The head of the 1 ← 0 band of ²⁸Si³⁵Cl⁺

For the ¹Σ⁺ state of ²⁸Si³⁵Cl⁺, let ρ = r/(1.958 Å) > 0 be the scaled bond length and z = 1 − 1/ρ. At rotational quantum number J, in cm⁻¹,

H_J = 0.2829(−d²/dρ² + J(J + 1)/ρ²) + V, V = 406100z² − 400000z³ − 320000z⁴ − 788000z⁵ + 15000000z⁶.

The constant B = 0.2829 belongs to the reduced mass 15.542 u. V was fitted to CCSD(T)/def2-TZVPP energies from 1.76 to 2.28 Å (rms error 2 cm⁻¹ about its unrounded minimum) and made to keep a single well outside that range; the rounded numbers define H_J.

Its eigenvalues are E(v, J), v = 0, 1, …. The R branch has lines R(J) = E(1, J + 1) − E(0, J). Find a J at which they stop rising and turn back, and prove it. All claims are about this model, not about experiment.

Bounds, including derived ones, are rounded outwards (lower ones down, upper ones up). Widths come from the rounded bounds, not all of which are printed.

An uncertified grid solution has rotational constants B₀ = 0.282195 and B₁ = 0.280780. With m = J + 1 the lines are then near 672.90 + 0.562975m − 0.001415m², highest at J ≈ 197.9. The centrifugal term −4Dm³, with D = 0.2829²/406100 = 1.97×10⁻⁷, moves this to 172.7, and the grid's own lines peak at J = 171. A proof needs opposite signs for

R(171) − R(170) = E(1, 172) − E(1, 171) − E(0, 171) + E(0, 170),
R(172) − R(171) = E(1, 173) − E(1, 172) − E(0, 172) + E(0, 171).

Upper bounds alone decide neither. Sharp lower bounds up to v = 1 need a rough one on v = 2. Sturm's theorem gives V ≥ 319000(z + 0.0036)² − 21 on z < 1. This Kratzer potential has the exact levels 319000·1.0036²·(1 − g/n²) − 21, with g = 319000/0.2829 = 1127606.93 and n = v + ½ + √(g + (J + ½)²). Hence E(2, 170) ≥ 9505.2 (n = 1077.989274), E(2, 171) ≥ 9597.1 (n = 1078.148260), E(2, 172) ≥ 9689.6 (n = 1078.308151) and E(2, 173) ≥ 9782.5 (n = 1078.468949).

At J = 172, the 2 functions ρ^(1168 + k) exp(−1140ρ), k = 0, 1, have Ritz values θ = 8560.627, 9191.228, rounded up. The residuals (H − θᵢ)φᵢ of the Ritz vectors have the Gram matrix

G ≈ [75.61, −20.53; −20.53, 291.6].

The distances to 9689.6 are d = 1129, 498.4. Lehmann's lower bounds are the eigenvalues of the matrix form of Temple's formula,

θᵢδᵢⱼ − Gᵢⱼ/√(dᵢdⱼ) ≈ [8560.559, 0.027; 0.027, 9190.642],

namely E(0, 172) ≥ 8560.559 and E(1, 172) ≥ 9190.642.

The table's first two rows take their upper bounds from ρ^1168 to ρ^1169, times exp(−1140ρ), and each later row adds one power at either end. Widths of enclosures are relative to 2B = 0.5658, the spacing of lines near the band's origin. Bounds that are not printed are kept to 7 decimals. Lehmann's times leave out optimizing the Kratzer potential and the exponents.

lower bounds | width of E(0, 172) | width of E(1, 172) | R(171) − R(170) | R(172) − R(171) | time
Kratzer | 5320% | 14200% | [−111, 111] | [−111, 111] | 200 ms
Lehmann, 2 functions | 12% | 104% | [−0.7, 0.7] | [−0.7, 0.7] | 20 ms
Lehmann, 4 functions | 0.066% | 102% | [−0.6, 0.6] | [−0.6, 0.6] | 20 ms
Lehmann, 6 functions | 0.0036% | 0.056% | [−0.00002, 0.00068] | [−0.00379, −0.00312] | 30 ms
Lehmann, 8 functions | 3.5×10⁻⁵% | 0.0010% | [0.000315, 0.000326] | [−0.003467, −0.003453] | 30 ms
Lehmann, 10 functions | 1.8×10⁻⁵% | 3.5×10⁻⁵% | [0.0003207, 0.0003213] | [−0.0034597, −0.0034592] | 40 ms

Both signs are first decided with 8 functions. The last row gives

J | E(0, J) | E(1, J + 1) | R(J)
170 | [8374.9670394, 8374.9670395] | [9098.5107820, 9098.5107822] | [723.5437425, 723.5437428]
171 | [8467.5293032, 8467.5293033] | [9191.0733668, 9191.0733670] | [723.5440635, 723.5440638]
172 | [8560.5862115, 8560.5862116] | [9284.1268157, 9284.1268158] | [723.5406041, 723.5406043]

So the R branch of ²⁸Si³⁵Cl⁺ turns back at J = 171, about 50.6 cm⁻¹ above the band's origin. The rigid estimate 197.9 is 27 lines too late, and the corrected one, 172.7, is 2 lines too late.

Gaps and ratios use the printed bounds unless stated. Intermediate decimals and uncertified values are each rounded from full precision, but the formula for the lines and both estimates of J use the printed constants.